Diamagnetism and the Landau bound combined

(a) A particle in the plane has H = Π² + V, where Π = p − A and ħ = 2m = 1. The field curl A is B = 3r² + 1, and V = r⁴. Enclose its lowest energy E₀ over all angular momenta.
(b) As in (a), with V = 3r⁴.

Bounds are rounded outwards (lower ones down, upper ones up). Gaps and percentages come from the rounded numbers as printed.

(a) As [Π₁, Π₂] = iB, Π² − B is a square. By the diamagnetic inequality also Π² ≥ div W − W² for any radial field W, with div W = W′ + W/r. Mixing them in shares θ and 1 − θ gives H ≥ U = V + θB + (1 − θ)(div W − W²).

θ = 1 has U = r⁴ + 3r² + 1, and so E₀ ≥ 1.

θ = 0 with W = r²/4 + 9r/8 has
  U = r⁴ + (−r⁴/16 − 9r³/16 − 81r²/64 + 3r/4 + 9/4) = 15r⁴/16 − 9r³/16 − 81r²/64 + 3r/4 + 9/4
  U − 33/16 = 15r⁴/16 − 9r³/16 − 81r²/64 + 3r/4 + 3/16 = r(r − 1)²(15r/16 + 21/16) + (27/64)(r − 2/3)² ≥ 0
so E₀ ≥ 33/16 > 2.062.

θ = 1/2 with W = r²/5 + 11r/5 has
  U = r⁴ + (1/2)(3r² + 1) + (1/2)(−r⁴/25 − 22r³/25 − 121r²/25 + 3r/5 + 22/5) = 49r⁴/50 − 11r³/25 − 23r²/25 + 3r/10 + 27/10
  U − 63/25 = r(r − 4/5)²(49r/50 + 141/125) + (161/625)(r − 5/6)² + 139r/18750 + 1/900 ≥ 0
so E₀ ≥ 63/25 = 2.52.

Upper bound. Take A azimuthal, of size 3r³/4 + r/2. Radial states see the potential 9r⁶/16 + 7r⁴/4 + r²/4. Take ψ = (1 + 2r²/3)φ with φ = e^(−3r²/2), so that ψ′/φ = −2r³ − 5r/3. Averaging over the normalized φ², ⟨rⁿ⁺²⟩/⟨rⁿ⟩ = (n + 2)/6, so ⟨r²⟩ = 1/3, ⟨r⁴⟩ = 2/9, ⟨r⁶⟩ = 2/9, ⟨r⁸⟩ = 8/27 and ⟨r¹⁰⟩ = 40/81. Then
  norm = ⟨4r⁴/9 + 4r²/3 + 1⟩ = 8/81 + 4/9 + 1 = 125/81
  kinetic = ⟨4r⁶ + 20r⁴/3 + 25r²/9⟩ = 8/9 + 40/27 + 25/27 = 89/27
  potential = ⟨r¹⁰/4 + 55r⁸/36 + 433r⁶/144 + 25r⁴/12 + r²/4⟩ = 10/81 + 110/243 + 433/648 + 25/54 + 1/12 = 3481/1944
and E₀ ≤ (89/27 + 3481/1944)/(125/81) = 9889/3000 < 3.297.

So 2.520 ≤ E₀ ≤ 3.297, a gap of 27% of ⟨Π²⟩ (2.88). Numerically (uncertified) E₀ ≈ 3.2694. On the same scale the lower bounds 1.000, 2.062 and 2.520 miss it by 79%, 42% and 26%, and the upper by 0.96%.

(b) θ = 1 has U = 3r⁴ + 3r² + 1, and so E₀ ≥ 1.

θ = 0 with W = 3r²/5 + 8r/5 has
  U = 3r⁴ + (−9r⁴/25 − 48r³/25 − 64r²/25 + 9r/5 + 16/5) = 66r⁴/25 − 48r³/25 − 64r²/25 + 9r/5 + 16/5
  U − 123/40 = 66r⁴/25 − 48r³/25 − 64r²/25 + 9r/5 + 1/8 = (r − 7/8)²(66r²/25 + 27r/10 + 199/2080) + (5/104)(r − 83/80)² ≥ 0
so E₀ ≥ 123/40 > 3.07.

θ = 1/4 with W = r²/2 + 2r has
  U = 3r⁴ + (1/4)(3r² + 1) + (3/4)(−r⁴/4 − 2r³ − 4r² + 3r/2 + 4) = 45r⁴/16 − 3r³/2 − 9r²/4 + 9r/8 + 13/4
  U − 37/12 = 45r⁴/16 − 3r³/2 − 9r²/4 + 9r/8 + 1/6 = r(r − 3/4)²(45r/16 + 87/32) + (63/256)(r − 23/28)² + 53/86016 ≥ 0
so E₀ ≥ 37/12 > 3.08.

Upper bound. Take A azimuthal, of size 3r³/4 + r/2. Radial states see the potential 9r⁶/16 + 15r⁴/4 + r²/4. The state ψ = e^(−ar²/2) has ⟨rⁿ⁺²⟩/⟨rⁿ⟩ = (n + 2)/(2a), and kinetic energy a. So ⟨H⟩ = a + 27/(8a³) + 15/(2a²) + 1/(4a), which has a minimum near a = 2.69, and a = 5/2 gives E₀ ≤ 5/2 + 27/125 + 6/5 + 1/10 = 502/125 < 4.02.

So 3.08 ≤ E₀ ≤ 4.02, a gap of 30% of ⟨Π²⟩ (3.09). Numerically (uncertified) E₀ ≈ 3.917. On the same scale the lower bounds 1.00, 3.07 and 3.08 miss it by 94%, 27% and 27%, and the upper by 3.3%.